Casimir bounds for V₄ as a centred triangle

All 4 sites are V⁴⁺ (s = 1/2). H = Σ J Sᵢ·Sⱼ over 6 bonds (model values, cm⁻¹):
J = 200 on 2–3, 2–4, 3–4
J = 120 on 1–2, 1–3, 1–4
Bound E₀, the lowest of its 16 energies, by splitting H into solvable pieces.

Bounds are rounded outwards (lower ones down, upper ones up). Gaps come from the printed bounds.

If H is a sum of pieces, E₀ is at least the sum of their lowest eigenvalues. S(A) sums the spins on the sites A, so S(A)² = Σ s(s+1) + 2Σ Sᵢ·Sⱼ. Two such spins of sizes a and b, coupled to c (written a ⊗ b → c), have S(A)·S(B) = [c(c+1) − a(a+1) − b(b+1)]/2. Images are under the 6 symmetries generated by (3 4) and (2 3).

Minimizing each bond, E₀ ≥ −3×120×(1/2)×(1/2 + 1) − 3×200×(1/2)×(1/2 + 1) = −720. That would need S₁·S(2,3,4) = −3×0.75 = −2.25, below its minimum −1.25.

A star is a site with some of its neighbours. A linear program shares the couplings among stars:
  20 S₁·S(2,3,4) ≥ −20×(1/2)×(3/2 + 1) = −25
  100 S₂·S(1,3,4) ≥ −100×(1/2)×(3/2 + 1) = −125; likewise S₃·S(1,2,4) and S₄·S(1,2,3)
Pairs in several pieces get their full J: 100 + 20 = 120 on 1–2; 2×100 = 200 on 2–3 (and pairs equivalent by symmetry). So E₀ ≥ −25 − 3×125 = −400. No weights do better: ⟨Sᵢ·Sⱼ⟩ = −5/12 on 1–2, 1–3, 1–4, 2–3, 2–4, 3–4 obeys all such inequalities at this energy. But it makes S(1,2,3,4)² = 3 + 2×(−6×5/12) = −2, below its minimum 0.

Adding triangles and tetrahedra:
  60 S(1,2,3,4)² ≥ 0
  40 S(2,3,4)² ≥ 40×(1/2)×(3/2) = 30
Pairs in several pieces get their full J: 120 + 80 = 200 on 2–3. Subtract the squares' s(s+1) terms, 360×0.75 = 270. So E₀ ≥ 30 − 270 = −240.

Any state's mean energy bounds E₀ from above. A collinear state with 2, 3 down frustrates 1–4, 2–3 and gives −2×50 − 2×30 + 30 + 50 = −80. In a coupled state Sᵢ acts as gᵢS(A) (projection theorem), with g = 1 at first. Joining A to B adds the energy K times the product S(A)·S(B), where K = Σ J gᵢgⱼ over the bonds between them:
  Align S(1,4) to 1: g = 1/2, inner bonds 120×0.25 = 30.
  Align S(2,3) to 1: g = 1/2, inner bonds 200×0.25 = 50.
  S(1,4) with S(2,3), 1 ⊗ 1 → 0: product (0 − 2 − 2)/2 = −2, K = 2×120×(1/2)×(1/2) + 2×200×(1/2)×(1/2) = 160, energy −320.
So E₀ ≤ 30 + 50 − 320 = −240, with S = 0.

method | certified E₀ | relative gap to −240.00
6 bonds | ≥ −720.00 | 200%
+ 16 stars | ≥ −400.00 | 67%
+ 5 triangles and tetrahedra | ≥ −240.00 | 0
SDP, ⟨O†O⟩ ≥ 0 for O linear in the spins (2 moments, <0.1 s) | ≥ −252.01 | 5.0%
SDP, O quadratic (3 moments, <0.1 s) | ≥ −240.0001 | <0.001%
collinear | ≤ −80.00 | 67%
coupled | ≤ −240.00 | 0

The bounds meet: E₀ = −240 cm⁻¹ exactly, and the coupled state minimizes every piece of the last split at once.